A wire network of seven cells at flux 1/10 per square

· 1 2 ·
3 4 4 5
4 4 5 5
6 · 7 ·

Equal digits mark the unit squares of one cell, and thin wires follow the cells' outlines. With f = 1/10 flux quanta per square, bound the lowest eigenvalue λ of (−i d/ds − a)², where a is the vector potential along a wire and junctions are Kirchhoff. In a superconductor, λ sets the Little–Parks shift of Tc.

Bounds are rounded outwards (lower ones down, upper ones up). Percentages come from the printed bounds.

From the picture's lower left corner, the junctions are at A(2, 4), B(1, 3), C(2, 3), D(3, 3), E(0, 2), F(0, 1), G(1, 1), H(2, 1), I(3, 1). A ring of length P whose flux is δ from an integer costs at least (2πδ/P)². Share out each wire's kinetic energy among rings:

cells enclosed | wires | P | flux | level | share | share×level ≥
1 | AB AC BC | 4 | 1/10 | π²/400 | 5/12 | 0.0102
2 | AC AD CD | 4 | 1/10 | π²/400 | 5/12 | 0.0102
3 | BE BE′ | 4 | 1/10 | π²/400 | 2/3 | 0.0164
5 | DH DI HI | 8 | 3/10 | 9π²/1600 | 1/4 | 0.0138
6 | FG FG′ | 4 | 1/10 | π²/400 | 2/3 | 0.0164
7 | HI HI′ | 4 | 1/10 | π²/400 | 2/3 | 0.0164
1, 2 | AB AD BC CD | 6 | 1/5 | π²/225 | 1/4 | 0.0109
1, 4 | AB AC BE CD DH EF FG GH | 12 | 1/2 | π²/144 | 1/12 | 0.0057
3, 4 | BC BE′ CD DH EF FG GH | 10 | 1/2 | π²/100 | 1/12 | 0.0082
4, 6 | BC BE CD DH EF FG′ GH | 12 | 1/2 | π²/144 | 1/6 | 0.0114
5, 7 | DH DI HI′ | 10 | 2/5 | 4π²/625 | 1/4 | 0.0157
1, 2, 4 | AB AD BE DH EF FG GH | 12 | 3/5 | π²/225 | 1/12 | 0.0036
2, 3, 4 | AC AD BC BE′ DH EF FG GH | 12 | 3/5 | π²/225 | 1/12 | 0.0036
1, 2, 3, 4, 5, 6 | AB AD BE′ DI EF FG′ GH HI | 16 | 11/10 | π²/6400 | 1/12 | 0.0001
1, 2, 3, 4, 5, 6, 7 | AB AD BE′ DI EF FG′ GH HI′ | 18 | 6/5 | π²/2025 | 1/12 | 0.0004

No wire's shares may exceed 1 in all, and each wire collects share×level from every ring through it. The phase θ is for later.

wire | cells beside it | ℓ | θ = 2πf∫x dy | share used | cost per probability
AB | 1 | 2 | −π/5 | 1 | 0.0102 + 0.0109 + 0.0057 + 0.0036 + 0.0001 + 0.0004 = 0.0309
AC | 1, 2 | 1 | −2π/5 | 1 | 0.0102 + 0.0102 + 0.0057 + 0.0036 = 0.0297
AD | 2 | 2 | −3π/5 | 1 | 0.0102 + 0.0109 + 0.0036 + 0.0036 + 0.0001 + 0.0004 = 0.0288
BC | 1, 4 | 1 | 0 | 1 | 0.0102 + 0.0109 + 0.0082 + 0.0114 + 0.0036 = 0.0443
BE | 3, 4 | 2 | −π/5 | 1 | 0.0164 + 0.0057 + 0.0114 + 0.0036 = 0.0371
BE′ | 3 | 2 | 0 | 1 | 0.0164 + 0.0082 + 0.0036 + 0.0001 + 0.0004 = 0.0287
CD | 2, 4 | 1 | 0 | 1 | 0.0102 + 0.0109 + 0.0057 + 0.0082 + 0.0114 = 0.0464
DH | 4, 5 | 3 | −π | 1 | 0.0138 + 0.0057 + 0.0082 + 0.0114 + 0.0157 + 0.0036 + 0.0036 = 0.0620
DI | 5 | 4 | −8π/5 | 2/3 | 0.0138 + 0.0157 + 0.0001 + 0.0004 = 0.0300
EF | 4 | 1 | 0 | 2/3 | 0.0057 + 0.0082 + 0.0114 + 0.0036 + 0.0036 + 0.0001 + 0.0004 = 0.0330
FG | 4, 6 | 1 | 0 | 1 | 0.0164 + 0.0057 + 0.0082 + 0.0036 + 0.0036 = 0.0375
FG′ | 6 | 3 | π/5 | 1 | 0.0164 + 0.0114 + 0.0001 + 0.0004 = 0.0283
GH | 4 | 1 | 0 | 2/3 | 0.0057 + 0.0082 + 0.0114 + 0.0036 + 0.0036 + 0.0001 + 0.0004 = 0.0330
HI | 5, 7 | 1 | 0 | 1 | 0.0138 + 0.0164 + 0.0001 = 0.0303
HI′ | 7 | 3 | π/5 | 1 | 0.0164 + 0.0157 + 0.0004 = 0.0325

The cheapest wire bounds the whole, so λ ≥ 0.0283, set by FG′. From above, London's trial state has constant modulus. If its phase winds (0, 0, 0, 1, 0, 0, 0) times around the cells, its loop currents 2πj obey Kirchhoff's equations, with lengths as resistances and winding − flux as the source:

4j₁ − j₂ − j₄ = −1/10
−j₁ + 4j₂ − j₄ = −1/10
4j₃ − 2j₄ = −1/10
−j₁ − j₂ − 2j₃ + 10j₄ − 3j₅ − j₆ = 1 − 2/5
−3j₄ + 8j₅ − j₇ = −3/10
−j₄ + 4j₆ = −1/10
−j₅ + 4j₇ = −1/10

Thus j ≈ (−0.01732, −0.01732, −0.00098, 0.04804, −0.02334, −0.01299, −0.03083), and Σj×(right side) ≈ 0.04377. Times 4π², over the total length 28, this gives λ ≤ 0.06172. The windings (0, 0, 0, 0, 1, 0, 0) give the next-lowest value, 0.1189.

Solving on each wire gives an exact count. The levels below k² number Σ⌊kℓ/π⌋ plus the negative pivots of the Hermitian matrix with diagonal Σ cot kℓ and off-diagonals −Σexp(iθ)/sin kℓ.

Here every kℓ is below π, so only the pivots count.

k | pivots, A to I | count
0.237 | 8.04, 9.39, 7.24, 3.26, 4.32, 5.24, 3.52, 6.33, 0.0039 | 0
0.2371 | 8.03, 9.39, 7.23, 3.25, 4.31, 5.24, 3.51, 6.33, −0.0014 | 1

The count gives 0.056169 ≤ λ ≤ 0.056217. The rings reach 50% of that upper bound, and London's exceeds it by 9.8%.

The three methods at this and other fields:

flux f | rings' bound, best shares | λ | London's bound | windings
1/20 | 0.0172 | 0.0320 to 0.0321 | 0.0325 | (0, 0, 0, 0, 0, 0, 0)
1/10 | 0.0300 | 0.056169 to 0.056217 | 0.0618 | (0, 0, 0, 1, 0, 0, 0)
1/5 | 0.0402 | 0.0996 to 0.0997 | 0.103 | (0, 0, 0, 1, 1, 0, 0)
3/10 | 0.0333 | 0.145 to 0.146 | 0.211 | (0, 0, 0, 2, 1, 0, 0)
2/5 | 0.0476 | 0.209 to 0.210 | 0.337 | (0, 1, 0, 2, 1, 0, 0)
1/2 | 0.0831 | 0.254 to 0.255 | 0.432 | (0, 1, 0, 2, 2, 1, 0)